Consistent marginals for the spin-½ XY two-sublattice chain with a staggered field along x

Each cell n ∈ ℤ has spins aₙ and bₙ of length ½ (ħ = 1), and

H = Σₙ [−aˣₙbˣₙ − bˣₙaˣₙ₊₁ − 0.5 (aʸₙbʸₙ + bʸₙaʸₙ₊₁ + bˣₙ) + 0.5 aˣₙ].

Bound the ground-state energy per cell, e, by requiring a cluster's density matrix to look translation invariant.

Gaps and percentages come from the printed, rounded numbers, unless stated otherwise.

On the consecutive sites a₁, b₁, a₂, b₂, a₃ (written a₁…a₃), sharing each term equally among its copies gives

K = −(1/2) (aˣ₁bˣ₁ + aˣ₂bˣ₂ + bˣ₁aˣ₂ + bˣ₂aˣ₃) − (1/4) (aʸ₁bʸ₁ + aʸ₂bʸ₂ + bʸ₁aʸ₂ + bʸ₂aʸ₃ + bˣ₁ + bˣ₂) + (1/6) (aˣ₁ + aˣ₂ + aˣ₃),

whose translates add up to H. The lowest of the 32 levels of K is −0.5683. So e ≥ −0.5683 (bounds are verified and rounded outwards). Averaged over translations, the true state has the same reduced density matrix (marginal) on a₁b₁a₂ and a₂b₂a₃, and minimizing ⟨K⟩ under that condition raises the bound to −0.53981. To see what matters, each row below requires one more operator to have the same mean on all its copies in the cluster. Each was picked for its gain and simplicity, from up to 13 tried at that step.

operator | copies' means in the previous optimal density matrix | e ≥ | part of the full gain so far | lost if only this row is dropped (from unrounded values)
aᶻₙbᶻₙ | −0.152, −0.083 | −0.56251 | 20% | 6%
aˣₙ | −0.43, −0.34, −0.34 | −0.5575 | 38% | 43%
bᶻₙaᶻₙ₊₁ | −0.064, −0.140 | −0.5504 | 63% | 5%
aˣₙbʸₙaʸₙ₊₁ | −0.022, −0.032 | −0.5496 | 66% | 20%
aᶻₙbᶻₙaˣₙ₊₁ | 0.035, 0.017 | −0.5471 | 74% | 19%
bˣₙaˣₙ₊₁ | 0.205, 0.220 | −0.5458 | 79% | 14%
aˣₙbˣₙ | 0.223, 0.199 | −0.5420 | 92% | 13%

The multipliers of these conditions add terms that cancel between translates. Rounded, they give the certificate

K′ = −0.26 aˣ₁bˣ₁ − 0.74 aˣ₂bˣ₂ − 0.79 bˣ₁aˣ₂ − 0.21 bˣ₂aˣ₃ − 0.25 aʸ₁bʸ₁ − 0.25 aʸ₂bʸ₂ − 0.25 bʸ₁aʸ₂ − 0.25 bʸ₂aʸ₃ − 0.08 aˣ₁ + 0.65 aˣ₂ − 0.07 aˣ₃ − 0.25 bˣ₁ − 0.25 bˣ₂ − 0.08 aᶻ₁bᶻ₁ + 0.08 aᶻ₂bᶻ₂ + 0.06 bᶻ₁aᶻ₂ − 0.06 bᶻ₂aᶻ₃ + 0.48 aˣ₁bʸ₁aʸ₂ − 0.48 aˣ₂bʸ₂aʸ₃ + 0.39 aᶻ₁bᶻ₁aˣ₂ − 0.39 aᶻ₂bᶻ₂aˣ₃.

The lowest of the 32 levels of K′ is −0.54253. So e ≥ −0.5426. The last row's −0.5420 uses the multipliers before rounding, and the full −0.53981 uses all the conditions, in separate certificates.

Matrix-product states of bond dimension χ give e ≤ −0.5315 (χ = 2) and −0.5321 (χ = 4 to 32). The best product state found has −0.5000, so the correlation energy is about 0.0321. The table's three lower bounds impose no condition, equal means for the terms of H, and equal marginals. The gap from the third to −0.5321 is given relative to the correlation energy.

best cluster tried of each length | states | no condition | terms of H | marginals | gap | time
a₁b₁a₂ | 8 | −0.596 | −0.596 | −0.596 | 199% | 0.2 s
a₁…b₂ | 16 | −0.637 | −0.562 | −0.562 | 93% | 0.01 s
a₁…a₃ | 32 | −0.5683 | −0.549 | −0.53981 | 24% | 0.02 s
a₁…b₃ | 64 | −0.612 | −0.544 | −0.5395 | 23% | 0.04 s
a₁…a₄ | 128 | −0.556 | −0.5403 | −0.5346 | 7.8% | 0.2 s
a₁…b₄ | 256 | −0.596 | −0.5384 | −0.5346 | 7.8% | 2 s

Hence −0.5346 ≤ e ≤ −0.5321. The lower bound comes from the marginals on a₁…a₄, by a separate certificate that is not printed. On a₁…b₄, operators outside H close 60% of the gap left at −0.5384.

uncertified mean (a selection) | optimum on 5 spins | on 8 | trial state
aˣₙbˣₙ | 0.217 | 0.228 | 0.232
bˣₙaˣₙ₊₁ | 0.217 | 0.228 | 0.232
aʸₙbʸₙ | 0.095 | 0.076 | 0.066
bʸₙaʸₙ₊₁ | 0.095 | 0.076 | 0.066
aˣₙ | −0.203 | −0.002 | −0.464
bˣₙ | −0.180 | 0.002 | −0.462
aᶻₙbᶻₙ | −0.083 | −0.067 | −0.060
bᶻₙaᶻₙ₊₁ | −0.083 | −0.067 | −0.060

The optimum has entropy 0.92 bits on a₁…a₃ but 1.20 on a₁b₁a₂, a drop that no translation-invariant state can have. On a₁…b₄ the drop is 1.2 bits.

With coefficient g on O = −aˣₙ + bˣₙ, equal marginals within a₁…a₄ and freshly optimized trial states with χ ≤ 16 give:

g | e ≥ | e ≤ | product state | gap | ⟨O⟩ at the optimum | in the trial state
−0.25 | −0.5341 | −0.5318 | −0.5000 | 7.2% | 0.001 | 0.001
−0.5 | −0.5346 | −0.5321 | −0.5000 | 7.8% | 0.004 | 0.002
−0.75 | −0.5649 | −0.5563 | −0.5000 | 15% | 0.150 | 0.182
−1 | −0.6321 | −0.6259 | −0.5833 | 15% | 0.401 | 0.391
−1.5 | −1.015942 | −1.015926 | −1.000000 | 0.10% | 0.983 | 0.983